5 fermions (3 up, 2 down) with Coulomb and harmonic forces in 2D

In the 2D continuum (ħ = 1), 5 fermions (3 up, 2 down) have H = Σ pᵢ²/2 + Σ (−1/rᵢⱼ + 2rᵢⱼ²), with 10 pairs. Bound the lowest energy E at zero total momentum.

Final and intermediate bounds are rounded outwards (lower ones down, upper ones up), with their coefficients rounded in the safe direction. Gaps come from the printed numbers.

1. Hall and Post's identity. At zero total momentum Σ pᵢ² = Σ (pᵢ − pⱼ)²/5, so H is 2/5 of a sum over pairs of h = −∇² − 5/(2r) + 5r². Total spin at least 1/2 makes at least 3·5·3/8 + 3/8 = 6 of the 10 pairs triplets on average, and those are odd in r. Odd levels lie higher, so that least number is the worst case.

2. A Coulomb envelope. Positive powers of r are convex in 1/r, so they lie above their tangents, and −∇² − g/r ≥ −g²/(2ℓ + 1)² at angular momentum ℓ.
Touching at r = 0.2, h ≥ −∇² + 0.6 − 2.58/r ≥ 0.6 − 2.58²/1 ≥ −6.057 for even pairs.
Touching at r = 0.7, h ≥ −∇² + 7.35 − 5.93/r ≥ 7.35 − 5.93²/9 ≥ 3.442 for odd pairs.
So E ≥ 1.6(−6.057) + 2.4·3.442 ≥ −1.44.

3. Local energies. If φu > 0 and Q = r(h − ε)(φu)/φ ≥ 0, then h ≥ ε at that angular momentum, by Barta's inequality. The polynomial u is the series solution of Q = 0, cut off and rounded down.
Even pairs are lowest at ℓ = 0.
ε = −6.2, φ = exp(−2.7r − 0.55r²): Q = −ru″ − (1 − 5.4r − 2.2r²)u′ + (0.2 + 1.11r − 5.94r² + 3.79r³)u.
Then u = 1 + 0.2r gives Q ≥ 2.23r − 5.28r² + 2.60r³ + 0.758r⁴ ≥ r(r − 0.77)²(3.76 + 0.758r), term by term.
ε = −5.316, φ = exp(−3.2r − 0.55r²): Q = −ru″ − (1 − 6.4r − 2.2r²)u′ + (0.7 − 2.724r − 7.04r² + 3.79r³)u.
Then u = 1 + 0.7r + 0.561r² gives Q ≥ 0.002r + 0.1667r² − 0.1978r³ − 1.297r⁴ + 2.126r⁵ ≥ r²(r − 0.473)²(0.7141 + 2.126r), term by term.
Odd pairs are lowest at ℓ = 1.
ε = 5.19, φ = r·exp(−0.87r − 0.89r²): Q = −ru″ − (3 − 1.74r − 3.56r²)u′ + (0.11 + 1.1731r − 3.0972r² + 1.8316r³)u.
Then u = 1 + 0.036r gives Q ≥ 0.002 + 1.23r − 2.93r² + 1.72r³ + 0.0659r⁴ ≥ r(r − 0.82)²(1.82 + 0.0659r), term by term.
ε = 5.36, φ = r·exp(−1.6r − 0.89r²): Q = −ru″ − (3 − 3.2r − 3.56r²)u′ + (2.3 − 0.8r − 5.696r² + 1.8316r³)u.
Then u = 1 + 0.7666r + 0.4270r² gives Q ≥ 0.0002 + 0.0003r + 0.13471r² + 0.16368r³ − 1.0281r⁴ + 0.78209r⁵ ≥ r²(r − 0.79)²(0.207 + 0.78209r), term by term.
The first polynomials give E ≥ 1.6(−6.2) + 2.4·5.19 ≥ 2.53, and the last E ≥ 1.6(−5.316) + 2.4·5.36 ≥ 4.35.

4. A trial state. Fill the unit oscillator's orbitals, labelled by right and left circular quanta: (0,0) (1,0) (0,1) for spin up; (0,0) (1,0) for spin down. The pair distribution follows from the form factors ⟨a|e^(ik·r)|b⟩, quoted without e^(−x/2), where x = k²/2. Each mode contributes the Laguerre polynomial Lₙ(y) on the diagonal, and the squared modulus (m!/n!)y^(n−m)[Lₘ^(n−m)(y)]² between m < n quanta, with y = x/2. The squared form factors between different orbitals are x/2 for (0,0)(1,0), (0,0)(0,1); x²/4 for (1,0)(0,1).
The diagonal form factors sum to 5 − 3x/2, whose square is 25 − 15x + 9x²/4.
Exchange removes the sum of all squared moduli, 3 + x² (spin up) and 2 + x²/4 (spin down).
Halving the rest, Σ⟨e^(ik·rᵢⱼ)⟩ = (10 − 15x/2 + x²/2)e^(−x). By Fourier transformation, xʲe^(−x) adds to ⟨rˢ⟩ the Gaussian's value times (−s/2)(1 − s/2)…(j − 1 − s/2).
In Σ⟨1/rᵢⱼ⟩ the powers of x count as 1, 1/2, 3/4 times √(π/2), which gives (10 − 15/4 + 3/8)·√(π/2) ≥ 8.3032.
In Σ⟨rᵢⱼ²⟩ the powers of x count as 1, −1, 0 times 2, which gives (10 + 15/2)·2 = 35.
No particle can lose a quantum, so the centre of mass is in its ground state, and the relative motion has the oscillator energy 3 + 4 = 7, half of it kinetic.

5. The upper bound. Stretching that state by t gives ⟨H⟩ ≤ 7/(2t²) − 8.3032/t + 70t². At t = 0.4, E ≤ 12.32.

Result: 4.35 ≤ E ≤ 12.32. Relative to the trial state's kinetic energy, (7/2)/0.4² ≈ 21.9, the gaps are 62.8% (Coulomb envelope), 44.7% (first polynomial) and 36.4% (last polynomial). The pair's numerical solution, which guided each ε, would give 4.51 (uncertified).

Second case. 5 fermions (3 up, 2 down) have H = Σ pᵢ²/2 + Σ (−1/rᵢⱼ + 8rᵢⱼ²), with 10 pairs.

1. Hall and Post's identity. At zero total momentum Σ pᵢ² = Σ (pᵢ − pⱼ)²/5, so H is 2/5 of a sum over pairs of h = −∇² − 5/(2r) + 20r². Total spin at least 1/2 makes at least 3·5·3/8 + 3/8 = 6 of the 10 pairs triplets on average, and those are odd in r.

2. A Coulomb envelope.
Touching at r = 0.2, h ≥ −∇² + 2.4 − 2.82/r ≥ 2.4 − 2.82²/1 ≥ −5.553 for even pairs.
Touching at r = 0.53, h ≥ −∇² + 16.854 − 8.45508/r ≥ 16.854 − 8.45508²/9 ≥ 8.910 for odd pairs.
So E ≥ 1.6(−5.553) + 2.4·8.910 ≥ 12.49.

3. Local energies.
Even pairs are lowest at ℓ = 0.
ε = −3.9, φ = exp(−2.7r − 1.1r²): Q = −ru″ − (1 − 5.4r − 4.4r²)u′ + (0.2 + 1.01r − 11.88r² + 15.16r³)u.
Then u = 1 + 0.2r gives Q ≥ 2.13r − 10.8r² + 12.7r³ + 3.03r⁴ ≥ r(r − 0.375)²(14.97 + 3.03r), term by term.
ε = −3.41, φ = exp(−3.8r − 1.1r²): Q = −ru″ − (1 − 7.6r − 4.4r²)u′ + (1.3 − 6.63r − 16.72r² + 15.16r³)u.
Then u = 1 + 1.3r + 1.235r² gives Q ≥ 0.7585r² − 3.8961r³ − 0.9412r⁴ + 18.722r⁵ ≥ r²(r − 0.281)²(9.580 + 18.722r), term by term.
ε = −3.33, φ = exp(−4.6r − 1.1r²): Q = −ru″ − (1 − 9.2r − 4.4r²)u′ + (2.1 − 13.43r − 20.24r² + 15.16r³)u.
Then u = 1 + 2.1r + 2.575r² + 1.509r³ gives Q ≥ 0.0035r² + 5.5510r³ − 20.630r⁴ + 8.4948r⁵ + 22.876r⁶ ≥ r³(r − 0.44)²(28.6 + 22.876r), term by term.
Odd pairs are lowest at ℓ = 1.
ε = 12.5, φ = r·exp(−1.5r − 1.7r²): Q = −ru″ − (3 − 3r − 6.8r²)u′ + (2 − 1.15r − 10.2r² + 8.44r³)u.
Then u = 1 + 0.66r gives Q ≥ 0.02 + 2.15r − 6.48r² + 1.70r³ + 5.57r⁴ ≥ r(r − 0.53)²(7.60 + 5.57r), term by term.
ε = 12.73, φ = r·exp(−2.2r − 1.7r²): Q = −ru″ − (3 − 4.4r − 6.8r²)u′ + (4.1 − 3.97r − 14.96r² + 8.44r³)u.
Then u = 1 + 1.36r + 0.948r² gives Q ≥ 0.02 + 0.006r + 1.118r² − 2.777r³ − 2.704r⁴ + 8.001r⁵ ≥ r²(r − 0.4710)²(4.8329 + 8.001r), term by term.
ε = 12.90, φ = r·exp(−2.8r − 1.7r²): Q = −ru″ − (3 − 5.6r − 6.8r²)u′ + (5.9 − 7.14r − 19.04r² + 8.44r³)u.
Then u = 1 + 1.966r + 1.933r² + 0.8897r³ gives Q ≥ 0.002 + 0.005r + 0.00036r² + 3.6907r³ − 8.4139r⁴ − 0.62537r⁵ + 7.5090r⁶ ≥ r³(r − 0.64)²(8.98 + 7.5090r), term by term.
The first polynomials give E ≥ 1.6(−3.9) + 2.4·12.5 = 23.76, and the last E ≥ 1.6(−3.33) + 2.4·12.90 ≥ 25.63.

4. A trial state. As in the last case.

5. The upper bound. Stretching that state by t gives ⟨H⟩ ≤ 7/(2t²) − 8.3032/t + 280t². At t = 0.3, E ≤ 36.42.

Result: 25.63 ≤ E ≤ 36.42. Relative to the trial state's kinetic energy, (7/2)/0.3² ≈ 38.9, the gaps are 61.5% (Coulomb envelope), 32.5% (first polynomial) and 27.7% (last polynomial). The pair's numerical solution would give 25.94 (uncertified).